Moment hierarchy for a compass–Γ-type model on the bond-decorated hyperhoneycomb lattice, K = (1, 1, 1), Γ = 0.2

Spins 1/2 with Pauli matrices σ = (X, Y, Z) sit on the infinite hyperhoneycomb lattice with an extra site on every bond. Its 3D cell has ten sites (A1 to A4, B1, B2, C1 to C4), and C2(0,1,0) is C2 shifted by (0,1,0) cells. Each cell's twelve bonds form three symmetry classes:
class 1, K₁ = 1: x-bonds A1–B1, A2–B2; y-bonds A3–B1, A4–B2 (making three-site paths)
class 2, K₂ = 1: x-bonds A1–C2(0,1,0), A2–C1; y-bonds A3–C3(0,0,1), A4–C4(1,0,−1) (making dimers)
class 3, K₃ = 1: x-bonds A3–C4, A4–C3; y-bonds A1–C1, A2–C2 (making dimers)
H = Σ K σᵞᵢσᵞⱼ + Γ Σ (σᵅᵢσᵝⱼ + σᵝᵢσᵅⱼ) counts each bond once, with Γ = 0.2. Here γ is the bond's own axis, and α and β are the other two. Bound the ground-state energy per site, e.

Bounds and proved ranges are rounded outwards (lower ends down, upper ends up), and a tiny safety margin can shift even round values. Gaps and percentages come from the printed numbers.

Let k₁, k₂, k₃ be the means of ⟨σᵞσᵞ⟩ over each class and g₁, g₂, g₃ those of ⟨σᵅσᵝ + σᵝσᵅ⟩ over each class. Then e = 0.4 k₁ + 0.4 k₂ + 0.4 k₃ + 0.08 g₁ + 0.08 g₂ + 0.08 g₃. A symmetry that permutes the bonds' axes permutes X, Y and Z with them, by a rotation that includes time reversal if the permutation is odd. One bond is diagonal in Bell states, with levels −1, −1, 0.6, 1.4. Term by term, e ≥ −(6/5) × 1 = −1.2000.

Any state bounds e from above. These repeat a unit along the given cell vectors, perhaps with commuting or disjoint gates on top, so that interval arithmetic can evaluate them on the infinite lattice.
optimized unit | repeated by | e ≤
ten unentangled spins | (1,0,0) (0,1,0) (0,0,1) | −0.7057
ten spins with 12 commuting gates exp(−iθSᶻSᶻ), one a bond, in local axes | (1,0,0) (0,1,0) (0,0,1) | −0.7701
one 10-site cluster | (1,0,0) (0,1,0) (0,0,1) | −0.7746
one 10-site cluster joined by two 4-site gates | (1,0,0) (0,1,0) (0,0,1) | −0.7770

The matrix ⟨P†Q⟩ over any list of operators is positive semidefinite in every state. A ground state averaged over symmetries keeps its energy, so entries can be equated under translations and 4 point operations, and many vanish or coincide by spin symmetries and time reversal. Optimizing over the remaining entries, or moments, is a semidefinite program, whose dual certificate is verified in interval arithmetic. Lists are centred on A1, B1 and C1, with 1 included, and reach is the sum of an operator's sites' distances from the centre, in bonds. For example, with A1, B1, C2(0,1,0), C1 as sites 0 to 3, the matrix's real part includes
P \ Q | X₀ | X₁ | X₂ | iZ₀Z₁ | iZ₀Z₂
X₀ | 1 | k₁ | k₂ | ⟨Y₀Z₁⟩ | ⟨Y₀Z₂⟩
X₁ | k₁ | 1 | ⟨X₁X₂⟩ | ⟨Z₀Y₁⟩ | 0
X₂ | k₂ | ⟨X₁X₂⟩ | 1 | 0 | ⟨Z₀Y₂⟩
iZ₀Z₁ | ⟨Y₀Z₁⟩ | ⟨Z₀Y₁⟩ | 0 | 1 | ⟨Z₁Z₂⟩
iZ₀Z₂ | ⟨Y₀Z₂⟩ | 0 | ⟨Z₀Y₂⟩ | ⟨Z₁Z₂⟩ | 1

rung | operators added (how many at each centre) | moments | e ≥ | relative gap to −0.7770 | seconds
1 | X, Y, Z to reach 1 (12+9+9); H's own bond strings to reach 1 (9+6+6) | 23 | −0.8760 | 13% | <0.1
2 | X, Y, Z to reach 3 (39+33+33); H's own bond strings to reach 3 (18+18+18) | 298 | −0.8760 | 13% | <0.1
3 | other Pauli strings on bonds to reach 3 (36+36+36) | 480 | −0.8387 | 7.9% | 0.1
4 | products of spins two steps apart to reach 2 (54+45+45) | 1005 | −0.8245 | 6.1% | 0.5
5 | three-spin products to reach 2 (81+27+27) | 1131 | −0.8206 | 5.6% | 0.7
6 | H's own bond strings to reach 5 (36+30+30); other Pauli strings on bonds to reach 5 (72+60+60); three-spin products to reach 5 (162+189+189) | 4405 | −0.7990 | 2.8% | 18
Three-spin products live on connected triples.

Starting from rung 5's −0.8206, each group of operators is either dropped or extended by one shell, and the extensions' gains were used to choose rung 6:
operators | e ≥ if dropped | next reach (how many) | moments | e ≥ if extended
X, Y, Z | −0.8249 | 4 (57+57+57) | 1943 | −0.8205
H's own bond strings | −0.8208 | 5 (36+30+30) | 1674 | −0.8097
other Pauli strings on bonds | −0.8253 | 5 (72+60+60) | 1853 | −0.8049
products of spins two steps apart | −0.8248 | 4 (108+99+99) | 2682 | −0.8176
three-spin products | −0.8245 | 3 (162+135+135) | 1635 | −0.8026
Dropping other Pauli strings on bonds costs most, 0.0047 or 11% of that rung's gap. Of the extensions that were run, that of three-spin products gains most, 0.018 or 41% of that rung's gap.

Rung 6 raises the −1.2000 found by hand to −0.7990, with a separate certificate that isn't printed. So −0.7990 ≤ e ≤ −0.7770, which is 0.0713 to 0.0933 below the unentangled state's −0.7057. Diagonalizing 10 sites with periods (1,0,0) (0,1,0) (0,0,1) gives an uncertified −0.8041, which the lower bound rules out for the infinite lattice. Minimizing and maximizing a mean under rung 5 and e ≤ −0.7770 bounds it too.
symmetry-averaged mean | rung 6, uncertified | best trial state | proved range
k₁ | −0.668 | −0.667 | −0.708 to −0.489
k₂ | −0.757 | −0.817 | −0.956 to −0.461
k₃ | −0.494 | −0.383 | not run
g₁ | −0.117 | −0.118 | not run
g₂ | −0.094 | −0.043 | not run
g₃ | −0.180 | −0.217 | −0.541 to 0.250

At other values of Γ, rung 5 and a state with commuting gates, its repeating unit and angles chosen afresh for each row, give these bounds, beside some of the rung's uncertified means:
Γ | e ≥ | e ≤ | relative gap | g₁ | g₂ | g₃
−0.4 | −0.8630 | −0.8210 | 5.1% | 0.23 | 0.21 | 0.32
−0.2 | −0.8206 | −0.7651 | 7.3% | 0.09 | 0.10 | 0.14
0 | −0.8075 | −0.7560 | 6.8% | 0.00 | 0.00 | 0.00
0.4 | −0.8630 | −0.8210 | 5.1% | −0.23 | −0.21 | −0.32
0.6 | −0.9412 | −0.9172 | 2.6% | −0.35 | −0.34 | −0.51
1 | −1.2001 | −1.1999 | 0.017% | −0.67 | −0.67 | −0.67